A spin-7 Bose gas with collision energies 2, 7, 3, 3, 3, 2, 0, 9: bounds for all particle numbers

N bosons of spin f = 7 share one spatial mode, so each has 15 states. With n_F the number of pairs of total spin F = 0, 2, 4, 6, 8, 10, 12, 14,
H = 2 n₀ + 7 n₂ + 3 n₄ + 3 n₆ + 3 n₈ + 2 n₁₀ + 9 n₁₄.
Bound the ground-state energy E_N for every N, and the energy per pair e = lim 2E_N/N².

Bounds are rounded outwards (lower ones down, upper ones up), and the certificate's constant and x_F terms down. Gaps and percentages come from the printed numbers, and pair fractions are rounded to sum to 1.

The energy per pair is linear in the fractions x_F of pairs with each F, and any condensate bounds it from above. In one Zeeman state the x_F are squared Clebsch–Gordan coefficients, and the energies are about 9 for |7⟩, 4.667 for |6⟩, 4.329 for |5⟩, 4.337 for |4⟩, 4.271 for |3⟩, 4.223 for |2⟩, 4.703 for |1⟩ and 4.458 for |0⟩. The lowest has x = (0, 0, 7938/46189, 420/3553, 660/5681, 4752/37145, 3575/22287, 2002/6555). Among all superpositions of two Zeeman states, the following have the two lowest interior minima. The state √p |5⟩ + √(1 − p) |−2⟩ has at most (2489/575) p² + (9228/2185) (1 − p)² + 3.94281 p(1 − p), which is at most 3.1232 at p = 0.489. The state √p |4⟩ + √(1 − p) |−4⟩ has at most 4.33678 p² + 4.33678 (1 − p)² + 3.97100 p(1 − p), which is at most 3.1612 at p = 1/2. Varying all 15 amplitudes gives e ≤ 2.8224, with x ≈ (0.067, 0, 0.001, 0.203, 0.168, 0.097, 0.311, 0.153).

For k = 1, …, 14, the rank-k multipole's square, N + 2 Σ R_k(F) n_F with the 6j symbol R_k(F) = 15{7 7 F; 7 7 k}, isn't negative. So G_k = Σ R_k(F) x_F ≥ −1/(N − 1), which tends to 0. Minimizing over the x_F under such conditions bounds e from below. Start from e ≥ 0 at x₁₂ = 1, and each time impose the violated one that gains most. Only the closest runners-up are named, and bounds come from the unrounded minima.
1. G₃ = (−18564 x₀ − 12867 x₂ − 2549 x₄ + 6405 x₆ + 7890 x₈ + 81 x₁₀ − 8567 x₁₂ + 8281 x₁₄)/18564 is −0.461 there. Imposing G₃ ≥ 0 gives e ≥ 1.5617, at x₈ ≈ 0.521 and x₁₂ ≈ 0.479. In its place, G₂ (which was −0.27) would give 0.4212 and G₄ (which was −0.18) would give 0.3045.
2. G₂ = (12376 x₀ + 10423 x₂ + 6286 x₄ + 973 x₆ − 3932 x₈ − 6269 x₁₀ − 3302 x₁₂ + 8281 x₁₄)/12376 is −0.293 there. Imposing G₂ ≥ 0 gives e ≥ 1.9014, at x₀ ≈ 0.0462, x₆ ≈ 0.6030 and x₁₂ ≈ 0.3508. In its place, G₄ (which was −0.084) would give 1.6363, G₉ (which was −0.078) would give 1.6130 and G₅ (which was −0.085) would give 1.6092.
3. G₁ = (−56 x₀ − 53 x₂ − 46 x₄ − 35 x₆ − 20 x₈ − x₁₀ + 22 x₁₂ + 49 x₁₄)/56 is −0.285 there. Imposing G₁ ≥ 0 gives e ≥ 2.3990, at x₄ ≈ 0.006, x₆ ≈ 0.435, x₁₂ ≈ 0.439 and x₁₄ ≈ 0.120. In its place, G₄ (which was −0.28) would give 2.2158.
4. G₄ ≈ x₀ + 0.5079 x₂ − 0.1959 x₄ − 0.4307 x₆ + 0.0043 x₈ + 0.3929 x₁₀ − 0.1796 x₁₂ + 0.2583 x₁₄ is −0.24 there. Imposing G₄ ≥ 0 gives e ≥ 2.7731, at x₀ ≈ 0.0781, x₆ ≈ 0.1288, x₈ ≈ 0.2992, x₁₂ ≈ 0.3458 and x₁₄ ≈ 0.1481. In its place, G₁₀ (which was −0.13) would give 2.5724.
5. G₅ ≈ −x₀ − 0.2982 x₂ + 0.404 x₄ + 0.1767 x₆ − 0.3576 x₈ + 0.0529 x₁₀ + 0.2112 x₁₂ + 0.1291 x₁₄ is −0.070 there. Imposing G₅ ≥ 0 gives e ≥ 2.8183, at x₀ ≈ 0.067, x₆ ≈ 0.205, x₈ ≈ 0.168, x₁₀ ≈ 0.095, x₁₂ ≈ 0.312 and x₁₄ ≈ 0.153. In its place, G₉ (which was −0.090) would give 2.8183.
All 14 now hold. As Σ x_F = 1,
2 x₀ + 7 x₂ + 3 x₄ + 3 x₆ + 3 x₈ + 2 x₁₀ + 9 x₁₄ ≥ 2.81826 + 4.6192 G₃ + 3.4535 G₂ + 1.2978 G₁ + 2.2902 G₄ + 0.64496 G₅ + 4.73225 x₂ + 0.31613 x₄,
so for every N, 2.81826 N(N − 1) − 12.30566 N ≤ 2E_N ≤ 2.8224 N(N − 1). This certificate is rounded. The unrounded one, which isn't printed, proves the stronger 2.8183.

Unrounded, the best condensate has, for k ≤ 8, G₁ ≈ 0, G₂ ≈ 0, G₃ ≈ 0, G₄ ≈ 0.0016, G₅ ≈ 0, G₆ ≈ 0.23, G₇ ≈ 0, G₈ ≈ 0.15. With its energy rounded up to 2.8224, the excess of 0.00414 over 2.81826 comes from the certificate's terms (multiplier times value in the unrounded state), led by 2.2902·0.00163 for G₄ (90%) and 0.31613·0.000976 for x₄ (7%). The other 3% is rounding.

Any q of the bosons have at least the q-particle ground energy, so that energy per pair also bounds e. It can be taken for the plain H, or after subtracting the best multiples of the G_k.
q | levels | e ≥, plain | e ≥, with G_k | gap | time
2 | 8 | 0.0000 | 2.8183 | 0.42% | 2 ms
3 | 32 | 0.7933 | 2.8183 | 0.42% | 0.2 s
4 | 126 | 1.2190 | 2.8183 | 0.42% | 0.6 s
Gaps are shares of 457/120 − 2.8224, the gain over the mean pair energy. So 2.8183 ≤ e ≤ 2.8224, with the lower bound from the unrounded certificate. With the energy capped at that upper bound, the linear program proves that the optimal condensate has 0.064 ≤ x₀ and a spin per boson, √(56 G₁), of at most 0.41.

At finite N, the bounds on E_N are:
N | ≥ (same certificate) | ≥ (linear program at this N) | ≤ (diagonalization) | ≤ (condensate)
4 | −7.8 | 2.6 | 7.4 | 17.0
5 | −2.6 | 7.3 | 15.6 | 28.3
6 | 5.3 | 14.3 | 26.8 | 42.4
8 | 29.6 | 36.8 | 53.3 | 79.1